Certifying the spin gap of a C₁₂H₁₂ dication with one hexagon in the Hubbard model

The neutral parent is C₁₂H₁₂, with the SMILES [CH2]C([CH2])=C(C=C)c1ccccc1. Its 12 carbons, numbered in that order, have one π orbital each, and the 12 bonds are 1–2–3, 4–5–6, 7–8–9–10–11–12, 2–4, 4–7 and 7–12. The Hamiltonian is H = −t Σ hᵢⱼ + U Σ nᵢ↑nᵢ↓, where hᵢⱼ = Σσ (c†ᵢσ cⱼσ + h.c.) hops along a bond. Here t = 1 and U = 1.5, so energies are in units of t.

For 10 π electrons in this finite lattice model, E(S) is the lowest energy with total spin S. Which spin lies lowest, and by how much?

Bounds are rounded outwards (lower ones down, upper ones up). Gaps and percentages come from the rounded numbers.

The Hückel levels are ±2.274, ±1.820, ±1.232, ±1 (twice) and 0 (twice), so 10 free electrons close a shell below a gap of 1.000. The table has the first four of the six possible spins.

S | multiplets | free electrons | E(S) ≤ (Lanczos vector)
0 | 169,884 | −14.65 | −11.772
1 | 283,140 | −13.65 | −11.162
2 | 141,570 | −12.65 | −10.411
3 | 30,030 | −10.42 | −8.770

The trial states suggest Δ = E(1) − E(0) ≈ 0.610, but a positive lower bound on Δ needs a lower bound on E(1) above −11.772. We minimize ⟨H⟩ over moments for which ⟨A†B⟩ is a positive semidefinite matrix, and verify the dual solution in interval arithmetic. The sector enters as ⟨A†Z⟩ = 0 for Z = Σnᵢ − 10 and the total Sᶻ − S and S⁺, which annihilate a multiplet's top state. Moments are averaged over the four permutations of the atoms that preserve H. Rung 0 draws A and B from 1, cᵢσ, nᵢ, nᵢ↑nᵢ↓, cᵢ↑cᵢ↓ and the spins Sᵢ, and each later rung adds a family, all together with adjoints, spin-rotated images and i ↔ j.

rung | added | moments | seconds | E(0) ≥ | E(1) ≥ | Δ ≥ | Δ ≤
0 | – | 295 and 538 | 0.5 | −14.652 | −13.652 | −1.880 | 3.490
1 | nᵢ↓cᵢ↑ on the 12 atoms | 412 and 772 | 0.8 | −12.086 | −11.687 | 0.085 | 0.924
2 | Sᶻᵢcⱼ↑ + S⁻ᵢcⱼ↓ on the 12 bonds | 792 and 1559 | 4.2 | −11.893 | −11.422 | 0.350 | 0.731
3 | Sᶻᵢcₖ↑ + S⁻ᵢcₖ↓ on the 15 pairs i, k two bonds apart | 1529 and 3193 | 21 | −11.844 | −11.361 | 0.411 | 0.682
4 | c†ᵢσ cⱼσ′ and cᵢσ cⱼσ′ on the 12 bonds | 1889 and 4148 | 54 | −11.842 | −11.349 | 0.423 | 0.680

Rung 1 is the first to prove Δ > 0, and the last bracket is 42% as wide as the expected gap. For the other spins, rung 1 without the condition on S⁺ gives E(S) ≥ −10.852 for all S ≥ 2. So the ground state is a singlet, and these bounds put every other spin at least 0.423 higher. The differences of each rung's two lower bounds, 0.399, 0.471, 0.483 and 0.493 from rung 1 on, are only estimates. At rung 2, a rotation-invariant mixture with only ⟨S²⟩ ≥ 2 has 792 moments and gives E(1) ≥ −11.893, a loss of 0.471. Keeping Sᶻ = 1 but dropping the condition on S⁺ gives −11.422, with no loss at these digits.

Some uncertified moments at rung 4, beside the symmetry-averaged trial states', are:

moment | S = 0, optimum | S = 0, trial | S = 1, optimum | S = 1, trial
⟨Sᶻ₁⟩ | 0.000 | 0.000 | 0.210 | 0.280
⟨Sᶻ₂⟩ | 0.000 | 0.000 | −0.006 | −0.040
⟨Sᶻ₄⟩ | 0.000 | 0.000 | 0.037 | −0.003
⟨Sᶻ₅⟩ | 0.000 | 0.000 | 0.030 | 0.0002
⟨Sᶻ₆⟩ | 0.000 | 0.000 | 0.083 | −0.021
⟨Sᶻ₇⟩ | 0.000 | 0.000 | 0.044 | −0.019
⟨Sᶻ₈⟩ | 0.000 | 0.000 | 0.090 | 0.141
⟨Sᶻ₉⟩ | 0.000 | 0.000 | 0.079 | 0.133
⟨h₁₂⟩ | 1.252 | 1.256 | 1.161 | 1.185
⟨h₂₄⟩ | 0.762 | 0.755 | 0.870 | 0.871
⟨h₄₅⟩ | 1.041 | 1.031 | 1.055 | 1.025
⟨h₄₇⟩ | 1.014 | 1.012 | 0.927 | 0.913
⟨h₅₆⟩ | 1.541 | 1.558 | 1.406 | 1.563
⟨h₇₈⟩ | 1.069 | 1.078 | 1.024 | 1.130
⟨h₈₉⟩ | 1.341 | 1.354 | 1.127 | 0.864
⟨h₉,₁₀⟩ | 1.231 | 1.242 | 1.155 | 1.255
electrons per orbital at −1.820 | 1.970 | 1.970 | 1.963 | 1.966
electrons per orbital at −1.232 | 1.934 | 1.942 | 1.848 | 1.940
electrons per orbital at −1.000 | 1.926 | 1.954 | 1.520 | 1.474
electrons per orbital at 0.000 | 0.068 | 0.036 | 0.520 | 0.526

For other values of U the first rungs give these lower bounds on Δ.

U | E(0) ≤ | E(1) ≤ | difference | rung 1 | rung 2
1 | −12.634 | −11.898 | 0.736 | 0.422 | 0.575
2 | −11.004 | −10.511 | 0.493 | −0.242 | 0.140
4 | −8.767 | −8.604 | 0.163 | −1.239 | −0.472
8 | −6.760 | −6.746 | 0.014 | −2.027 | −0.867
16 | −5.502 | −5.493 | 0.009 | −2.377 | −1.005